Quantum Max Cut on a tree with 11 vertices

On 11 qubits, hᵢⱼ = (1 − SWAPᵢⱼ)/2 projects on a singlet. Bound the top eigenvalue λ of Σ hᵢⱼ over the 10 edges 1–2, 2–3, 3–4, 3–11, 4–5, 5–6, 5–8, 7–8, 9–10, 10–11.

Bounds are rounded outwards (lower ones down, upper ones up). Percentages come from the printed bounds, and the share of λ that the matching achieves is rounded down.

Any state's score bounds λ from below. A maximum cut, {1,3,5,7,10} | {2,4,6,8,9,11}, takes every edge, and scores 10/2 as a product state. Singlets on the matching 1–2, 3–11, 5–6, 7–8, 9–10 leave 1/4 on the other edges, and score 5 + 5/4 = 6.25.

From above, a star of d edges has Σh ≤ (d+1)/2, so the positive parts of 2⟨h⟩ − 1 form a fractional matching. Its dual, yᵢ + yⱼ ≥ 1 with y = 1 on {1,3,5,7,10} (0 elsewhere), gives λ ≤ (10 + 5)/2 = 7.5.

Squares of Hermitian operators are nonnegative, and expand by h² = h and {hᵢⱼ, hᵢₖ} = (hᵢⱼ + hᵢₖ − hⱼₖ)/2.
  (5 − 4h₁,₂ − 2h₂,₃)² = 25 − 20h₁,₂ − 12h₂,₃ − 4h₁,₃, weight 3
  (5 − h₂,₃ − 3(h₃,₄ + h₃,₁₁))² = 25 − 6h₂,₃ − 15(h₃,₄ + h₃,₁₁) − 1.5(h₂,₄ + h₂,₁₁) − 4.5h₄,₁₁, weight 4
  (5 − 3(h₄,₅ + h₅,₆) − h₅,₈)² = 25 − 15(h₄,₅ + h₅,₆) − 6h₅,₈ − 4.5h₄,₆ − 1.5(h₄,₈ + h₆,₈), weight 4
  (5 − 2h₅,₈ − 4h₇,₈)² = 25 − 12h₅,₈ − 20h₇,₈ − 4h₅,₇, weight 3
  (3 − 2(h₉,₁₀ + h₁₀,₁₁))² = 9 − 6(h₉,₁₀ + h₁₀,₁₁) − 2h₉,₁₁, weight 10
The weighted sum is ≥ 0, with constant 3×25 + 4×25 + 4×25 + 3×25 + 10×9 = 440. Dropping non-edges, each coefficient of −h should reach 60:
  1–2: 3×20 = 60
  2–3: 3×12 + 4×6 = 60
  3–4: 4×15 = 60
  3–11: 4×15 = 60
  4–5: 4×15 = 60
  5–6: 4×15 = 60
  5–8: 4×6 + 3×12 = 60
  7–8: 3×20 = 60
  9–10: 10×6 = 60
  10–11: 10×6 = 60
So λ ≤ 440/60 < 7.3334.

Diagonalization certifies 7.0567 ≤ λ ≤ 7.0568. Measured from the lower end, the stars are 6.3% off and these squares 3.9%. At level k of a hierarchy, a semidefinite program finds the best sum of squares of degree-k polynomials in Paulis or swaps:
  Pauli level 1 (55 moments): λ ≤ 10.0001, 42% off
  swap level 1 (1045 moments, 0.4 s): λ ≤ 7.1064, 0.70% off
  Pauli level 2 (1045 moments, 0.6 s): λ ≤ 7.0657, 0.13% off
  swap level 1 plus products of two edges (1875 moments, 2 s): λ ≤ 7.0581, 0.020% off

Uncertified ⟨h⟩ at swap level 1 (in brackets, the top eigenstate): 0.93 (0.93) on 1–2, 0.50 (0.49) on 2–3, 0.70 (0.68) on 3–4, 0.69 (0.68) on 3–11, 0.63 (0.59) on 4–5, 0.78 (0.81) on 5–6, 0.49 (0.48) on 5–8, 0.93 (0.94) on 7–8, 0.83 (0.85) on 9–10, 0.63 (0.61) on 10–11. The relaxation puts 4.017 on the 10 pairs within {4…8}, where a total spin ≥ 1/2 allows (5 − 1)(5 + 3)/8 = 4. That constraint alone gives 7.1041, closing 5% of the gap.

By the printed squares alone, the matching achieves 6.25/7.3334 ≥ 85.2% of λ.